Cutting the cinnamyl radical into fragments: lower bounds in the Hubbard model

The molecule is C₉H₉, with the SMILES [CH2]C=Cc1ccccc1. Its nine carbons, numbered in that order, have one π orbital each, and the nine bonds are 1–2–…–9 and 4–9. The Hamiltonian is H = −t Σ hᵢⱼ + U Σ nᵢ↑nᵢ↓, where hᵢⱼ = Σσ (c†ᵢσ cⱼσ + h.c.) hops along a bond. Here t = 1 and U = 4, so energies are in units of t.

We bound E₀, the lowest energy of this finite lattice model with nine π electrons, using interacting pieces of at most six atoms.

Bounds are rounded outwards (lower ones down, upper ones up). Gaps and percentages come from the printed numbers.

From above, the best determinant found gives −4.214 and a Lanczos vector of spin 1/2 over 15,876 determinants gives E₀ ≤ −5.230, with a hopping energy of −8.95. For a lower bound, put xᵢ = nᵢ − 1 and qᵢ = xᵢ²/2. Since Σxᵢ = 0, the on-site terms equal 4Σqᵢ. If H is cut into pieces, E₀ is at least the sum of their lowest eigenvalues, each taken over all electron numbers N and spins S (Anderson's bound).

Start with the hexagons with linking pieces. A linking piece is a bond that those rings miss, with its neighbours if that makes at most six. Each term is shared equally among those of the three pieces that contain it.

piece | how many | N, S | energy ≥
−h₁₂ − (1/2)(h₂₃ + h₃₄) + 4q₁ + 2(q₂ + q₃) + (4/3)q₄ | 1 | 4, 0 | −1.5828
−(1/2)(h₂₃ + h₃₄ + h₄₅ + h₄₉) + 2(q₂ + q₃ + q₅ + q₉) + (4/3)q₄ | 1 | 5, 1/2 | −1.2573
−(1/2)(h₄₅ + h₄₉) − (h₅₆ + h₆₇ + h₇₈ + h₈₉) + (4/3)q₄ + 2(q₅ + q₉) + 4(q₆ + q₇ + q₈) | 1 | 6, 0 | −3.4138

So E₀ ≥ −1.5828 − 1.2573 − 3.4138 = −6.2539. The pieces' ground states disagree: ⟨h₂₃⟩ is 0.49 in {1, 2, 3, 4} but 1.32 in {2, 3, 4, 5, 9} (the symmetry-averaged trial state has 0.93), and ⟨q₅⟩ is 0.065 in {2, 3, 4, 5, 9} but 0.140 in {4, 5, 6, 7, 8, 9} (the trial state has 0.108). Moving a little of a term to the piece where it contributes the higher energy raises the sum.

The next table tunes the shares, then adds a free-electron piece that spans the whole graph (its minimum is −Σ|one-electron levels|), and then lets overlapping pieces trade terms Sᵢ·Sⱼ, xᵢxⱼ and longer hops that cancel in the sum. A piece that lies inside a larger one is dropped.

pieces | how many | atoms in each | equal | tuned | free piece | trades | gap/hopping energy | seconds
bonds | 9 | 2 | −11.181 | −11.125 | −9.132 | −9.132 | 44% | 0.3
stars (an atom and its neighbours) | 8 | 3–4 | −7.040 | −6.223 | −6.223 | −6.078 | 9.5% | 0.8
connected triples | 10 | 3 | −7.301 | −6.598 | −6.574 | −6.544 | 15% | 0.9
hexagons with linking pieces | 3 | 4–6 | −6.254 | −5.599 | −5.599 | −5.493 | 2.9% | 2.2
connected sets of four | 12 | 4 | −7.361 | −5.905 | −5.905 | −5.703 | 5.3% | 1.1
bonds with all their neighbours | 8 | 4–5 | −6.940 | −5.826 | −5.826 | −5.657 | 4.8% | 1.5

For the hexagons with linking pieces, the three steps remove 64%, 0% and 10% of the equal shares' gap.

Here is a whole certificate on the hexagons with linking pieces, with the shares from the column “trades” rounded. One piece is left with no terms. A piece's slack is its mean in the trial state less its bound.

piece | copies | N, S | energy ≥ | slack
−h₁₂ − 0.9h₂₃ − 0.55h₃₄ + 4q₁ + 3.9q₂ + 2.85q₃ + 0.2q₄ − 0.15x₂x₃ − 0.65x₂x₄ − x₃x₄ + 0.05S₂·S₃ − 0.05S₂·S₄ − 0.55S₃·S₄ | 1 | 4, 1 | −1.338 | 0.038
−0.1h₂₃ − 0.45h₃₄ − 0.6(h₄₅ + h₄₉) + 0.1q₂ + 1.15q₃ + 3.6q₄ + 0.3(q₅ + q₉) + 0.15x₂x₃ + 0.65x₂x₄ + x₃x₄ − 0.25x₅x₉ − 0.05S₂·S₃ + 0.05S₂·S₄ + 0.55S₃·S₄ + 0.45(S₄·S₅ + S₄·S₉) + 0.35S₅·S₉ | 1 | 5, 1/2 | −1.457 | 0.153
−0.4(h₄₅ + h₄₉) − (h₅₆ + h₆₇ + h₇₈ + h₈₉) + 0.2q₄ + 3.7(q₅ + q₉) + 4(q₆ + q₇ + q₈) + 0.25x₅x₉ − 0.45(S₄·S₅ + S₄·S₉) − 0.35S₅·S₉ | 1 | 6, 0 | −2.712 | 0.086

So E₀ ≥ −1.338 − 1.457 − 2.712 = −5.507. The slacks add up to 0.277, which is this certificate's gap, and 55% of that lies in the piece on {2, 3, 4, 5, 9}. The best entry in the table of all the cuts gives −5.493 ≤ E₀ ≤ −5.230.